The hyperfine ground state of a colour centre with 7 nuclei

A spin 3/2, S₁, has H = Σ A S₁·I (model values, MHz) with 2 × ¹³C (I = 1/2, A = 24), 1 × ¹³C (I = 1/2, A = 12), 1 × ¹³C (I = 1/2, A = 4), 2 × ¹³C (I = 1/2, A = −20) and 1 × ¹⁵N (I = 1/2, A = −30). Bound the lowest energy E₀.

Bounds are rounded outwards (lower ones down, upper ones up), term by term in the sums for δ. Errors come from the printed bounds.

E₀ is at least the sum of the minima of H's parts, and for spins a ≤ b a dot product lies between −a(b+1) and ab. Nucleus by nucleus, E₀ ≥ −2×24×(1/2)×(3/2 + 1) − 12×(1/2)×(3/2 + 1) − 4×(1/2)×(3/2 + 1) − 2×20×(3/2)×(1/2) − 30×(3/2)×(1/2) = −132.5.

Call the groups' total spins S₂ to S₆. A star of bonds has no sign problem, so by Perron–Frobenius the ground state has each at its largest size, K = 2×1/2 = 1 for S₂, 1/2 for S₃, 1/2 for S₄, 2×1/2 = 1 for S₅ and 1/2 for S₆. Lieb–Mattis gives its total spin, S = |1 + 1/2 + 1/2 − 1 − 1/2 − 3/2| = 1. The collinear state gives E₀ ≤ −(3/2)×(24×1 + 12×1/2 + 4×1/2 + 20×1 + 30×1/2) = −100.5, and group by group E₀ ≥ −24×1×(3/2 + 1) − 12×(1/2)×(3/2 + 1) − 4×(1/2)×(3/2 + 1) − 20×(3/2)×1 − 30×(3/2)×(1/2) = −132.5.

Slice the couplings into nested layers, each with one coupling to a sum of spins S(…):
  12 S₁·S₂ ≥ −12×1×(3/2 + 1) = −30
  8 S₁·S(2,3) ≥ −8×(3/2)×(3/2 + 1) = −30
  4 S₁·S(2,3,4) ≥ −4×(3/2)×(2 + 1) = −18
  −20 S₁·S₅ ≥ −20×(3/2)×1 = −30
  −30 S₁·S₆ ≥ −30×(3/2)×(1/2) = −22.5
So E₀ ≥ −130.5.

The negative couplings give at least −52.5, and the positive ones can be treated another way. Split S₁ into 3 spins 1/2, and minimize each alone. For spin 1/2 and A > 0 the ground state has every group up and the central spin down, mixed with single flip-flops. Its energy is −ΣAK/2 − δ, where the secular equation reads δ = Σ A²K/(2ΣAK + 2δ − A). Here 2ΣAK = 64 and A²K = 24²×1 = 576, 12²×1/2 = 72, 4²×1/2 = 8. The right side falls with δ, so upper and lower bounds alternate, starting from half the largest A:
  δ ≤ 12 gives δ ≥ 576/64 + 72/76 + 8/84 ≥ 9 + 0.94 + 0.09 = 10.03
  δ ≥ 10.03 gives δ ≤ 576/60.06 + 72/72.06 + 8/80.06 ≤ 9.6 + 1 + 0.1 = 10.7
  δ ≤ 10.7 gives δ ≥ 576/61.4 + 72/73.4 + 8/81.4 ≥ 9.381 + 0.98 + 0.098 = 10.459
  δ ≥ 10.459 gives δ ≤ 576/60.918 + 72/72.918 + 8/80.918 ≤ 9.456 + 0.988 + 0.099 = 10.543
So E₀ ≥ −52.5 − 3×(64/4 + 10.543) = −132.129. That does not improve on the layers.

From above, couple spins of sizes a and b to c (a ⊗ b → c), step by step. In a coupled state Sᵢ acts as gᵢS(X) (projection theorem), with g = 1 at first. Joining X to Y adds the energy G times the product S(X)·S(Y), where G = Σ A gᵢgⱼ over the bonds between them:
  Align S(1,5,6) to 3: g = 1/6 for spin 1/2, 1/3 for spin 1 and 1/2 for spin 3/2, inner bonds −20×1.5 − 30×0.75 = −52.5.
  Align S(2,3,4) to 2: g = 1/4 for spin 1/2 and 1/2 for spin 1.
  S(1,5,6) with S(2,3,4), 3 ⊗ 2 → 1: product (2 − 12 − 6)/2 = −8, G = 24×(1/2)×(1/2) + 12×(1/4)×(1/2) + 4×(1/4)×(1/2) = 8, energy −64.
So E₀ ≤ −52.5 − 64 = −116.5, with S = 1.

Diagonalizing 53 states certifies −119.73 ≤ E₀ ≤ −119.72 MHz. Measured from the upper end, and relative to the 19.22 that it gains below the collinear state, the errors are 66% for nuclei, 66% for groups, 56% for layers, 65% for δ and 17% for the coupled state. At total Sᶻ = 1, ⟨Sᶻ⟩ ≈ 0.862 for S₁, −0.469 for S₂, −0.244 for S₃, −0.249 for S₄, 0.748 for S₅ and 0.352 for S₆.